Weighted clusters for a compass–Γ-type model on the doubled diamond lattice, K = (−1, −1), Γ = 0.5

Spins 1/2 with Pauli matrices σ = (X, Y, Z) sit on the infinite doubled diamond lattice (two copies, or layers, joined site by site). Its 3D cell has four sites (A1 to A4), and A2(0,1,0) is A2 shifted by (0,1,0) cells. Each cell's ten bonds form two symmetry classes:
class 1, K₁ = −1: x-bonds A1–A2, A1–A2(0,1,0), A3–A4, A3–A4(0,−1,0); y-bonds A1–A2(1,0,0), A1–A2(0,0,−1), A3–A4(−1,0,0), A3–A4(0,0,1) (in a layer, making separate nets)
class 2, K₂ = −1: x-bond A2–A3; y-bond A1–A4 (rungs, making dimers)
H = Σ K σᵞᵢσᵞⱼ + Γ Σ (σᵅᵢσᵝⱼ + σᵝᵢσᵅⱼ) counts each bond once, with Γ = 0.5. Here γ is the bond's own axis, and α and β are the other two. Bound the ground-state energy per site, e.

Bounds are rounded outwards (lower ones down, upper ones up). Unless stated otherwise, gaps and percentages come from the printed numbers.

Let k₁, k₂ be the means of ⟨σᵞσᵞ⟩ over each class and g₁, g₂ those of ⟨σᵅσᵝ + σᵝσᵅ⟩ over each class. Then e = −2k₁ − 0.5 k₂ + g₁ + 0.25 g₂. A symmetry that permutes the bonds' axes permutes X, Y and Z with them, by a rotation that includes time reversal if the permutation is odd. One bond is diagonal in Bell states, with levels 1, 1, −2, 0. Term by term, e ≥ −(5/2) × 2 = −5.0000.

Any state bounds e from above. These repeat a unit along the given cell vectors, perhaps with commuting or disjoint gates on top, so that interval arithmetic can evaluate them on the infinite lattice.
optimized unit | repeated by | e ≤
four unentangled spins | (1,0,0) (0,1,0) (0,0,1) | −1.7156
four spins with 10 commuting gates exp(−iθSᶻSᶻ), one a bond, in local axes | (1,0,0) (0,1,0) (0,0,1) | −1.9831
one 12-site cluster | (1,0,1) (1,−1,−1) (0,1,−1) | −1.9350
one 16-site cluster joined by four 4-site gates | (1,0,0) (1,−2,0) (0,1,2) | −2.0387

For Anderson's cluster bound, spread one cell's total couplings, −8 for k₁, −2 for k₂, 4 for g₁ and 1 for g₂, over the matching terms in a cluster, to make an operator W. Averaged over its symmetry copies, ⟨W⟩ = 4e in the ground state, so e ≥ λ/4 for its lowest eigenvalue λ. The weights can be tuned, and other terms added with weights that cancel over equivalent places, since neither changes that average. These are five of 38 clusters tried with tuned weights, each the best trade-off of bound and simplicity in its size range, except II, picked as a weaker contrast:
I, a class-1 bond with three of its eight neighbours: A1, A2, A3, A1(−1,0,0), A1(0,0,1)
II, a class-2 bond with four of its eight neighbours: A2, A3, A1(−1,0,0), A1(0,0,1), A4(−1,0,0), A4(0,0,1)
III, a class-1 bond with five of its eight neighbours: A1, A2, A3, A4, A1(0,−1,0), A1(−1,0,0), A1(0,0,1)
IV, A1 with its five neighbours and two further sites: A1, A4, A2, A2(0,1,0), A2(1,0,0), A2(0,0,−1), A3, A3(0,1,0)
V, a class-2 bond with its eight neighbours: A2, A3, A1(−1,0,0), A1(0,0,1), A4(−1,0,0), A4(0,0,1), A1, A4, A1(0,−1,0), A4(0,−1,0)

The table has certified lower bounds on e, with the number of free weights in brackets. The gap is from a row's best bound to the best trial state's energy, relative to that energy's magnitude, 2.0387.
cluster | sites | bonds by class | equal weights | tuned weights | added pair terms | added four-site terms | gap | seconds
I | 5 | 3+1 | −2.6507 | −2.6503 (2) | −2.4933 (22) | none free | 22% | 0.3
II | 6 | 4+3 | −3.0821 | −2.8996 (2) | −2.8317 (7) | none free | 39% | 0.4
III | 7 | 5+2 | −2.6192 | −2.4321 (8) | −2.2319 (85) | not run | 9.5% | 2
IV | 8 | 6+3 | −2.6650 | −2.4222 (6) | −2.2291 (60) | not run | 9.3% | 2
V | 10 | 8+5 | −2.4513 | −2.3091 (6) | −2.2051 (33) | not run | 8.2% | 2
On V, tuned weights close 34% of the gap from −2.4513 and added pair terms 25%. The 5 sites of I beat the 6 of II by 0.3384.

Number the sites of V from 1 to 10. Each row's terms share its weight evenly.
for | terms | equal weight | mean in a ground state of that W | tuned weight
k₁ | 1–3, 1–4, 2–5, 2–6 | −4 | 0.620 | −4.26
k₁ | 1–7, 1–9, 2–8, 2–10 | −4 | 0.513 | −3.74
k₂ | 1–2 | −0.4 | 0.114 | −1.13
k₂ | 3–5, 4–6 | −0.8 | 0.775 | −0.09
k₂ | 7–8, 9–10 | −0.8 | 0.496 | −0.78
g₁ | 1–3, 1–4, 2–5, 2–6 | 2 | −0.757 | 1.86
g₁ | 1–7, 1–9, 2–8, 2–10 | 2 | −0.908 | 2.14
g₂ | 1–2 | 0.2 | −0.119 | 0.7
g₂ | 3–5, 4–6 | 0.4 | −0.863 | 0.24
g₂ | 7–8, 9–10 | 0.4 | −1.274 | 0.06
Equal weights let k₂ be 0.114 on 1–2 but 0.775 on the equivalent 3–5. Tuning gives these two terms the weights −1.1 and −0.045, and both means become 0.398 in a mixture of the tuned W's lowest states. With these rounded weights, interval Cholesky factorization proves W ≥ −9.2365, so e ≥ −2.3092. The table's −2.3091 comes from a separate certificate, with the weights tuned to seven decimals.

That optimum still tells apart operators that the lattice makes equivalent. Added terms equalize the sets (a), (b) and (c) in turn, each the best of up to four tried, using five of the 27 further free weights.
set | added terms | mean just before its turn | weight
(a) | Y₁Y₂ | 0.142 | −0.92
(a) | X₃X₅, X₄X₆ | 0.053 | 0.25
(a) | X₇X₈, X₉X₁₀ | 0.447 | 0.67
(b) | Z₁Z₂ | 0.036 | −0.71
(b) | Z₃Z₅, Z₄Z₆ | 0.262 | 0.42
(b) | Z₇Z₈, Z₉Z₁₀ | 0.260 | 0.29
(c) | Z₁X₃, Z₁X₄, Z₂X₅, Z₂X₆ | −0.353 | 0.85
(c) | Y₁Z₇, Y₁Z₉, Y₂Z₈, Y₂Z₁₀ | −0.487 | −0.85
The ten earlier weights are now −3.83, −4.17, −2.08, 0.18, −0.1, 1.66, 2.34, 0.68, 0.21, 0.11. With this rounding, W ≥ −8.9822, so e ≥ −2.2456, a gain of 0.0636. With unrounded weights, the three steps bring 33%, 42% and 25% of the gain. The table's −2.2051 comes from a separate certificate, with all 33 free weights tuned to seven decimals.

The best lower bound is the table's entry for V with added pair terms, whose certificate isn't printed. So −2.2051 ≤ e ≤ −2.0387, which is 0.3231 to 0.4895 below the unentangled state's −1.7156. Diagonalizing 16 sites with periods (1,1,1) (1,−1,1) (1,−1,−1) gives an uncertified −2.0960.
uncertified mean | optimum of cluster V | best trial state | difference × coefficient in e
k₁ | 0.5135 | 0.4319 | 0.1632
k₂ | 0.3914 | 0.4720 | −0.0403
g₁ | −0.8452 | −0.7493 | 0.0959
g₂ | −0.5488 | −0.7582 | −0.0524
The last column adds up to 0.1664, which is cluster V's gap.

Retuning cluster IV, without added terms, at other values of Γ gives these bounds, beside its uncertified means:
Γ | e ≥ | k₁ | k₂ | g₁ | g₂
−0.1 | −1.7458 | 0.67 | 0.58 | 0.50 | 0.16
0.1 | −1.7458 | 0.67 | 0.58 | −0.50 | −0.16
0.3 | −2.0488 | 0.62 | 0.55 | −0.77 | −0.45
0.7 | −2.8218 | 0.57 | 0.49 | −0.86 | −0.67
0.9 | −3.2453 | 0.52 | 0.46 | −0.91 | −0.77
1.3 | −4.1937 | 0.41 | 0.33 | −1.01 | −0.89
Used as a trial state at another Γ, the original ground state has energy e + (2g₁ + 0.5 g₂)(Γ − 0.5), which can't be below that row's bound. Since e ≤ −2.0387, Γ = 1.3 gives 2g₁ + 0.5 g₂ ≥ (−4.1937 + 2.0387)/0.8 ≥ −2.694 and Γ = 0.1 gives 2g₁ + 0.5 g₂ ≤ (−1.7458 + 2.0387)/(−0.4) ≤ −0.732.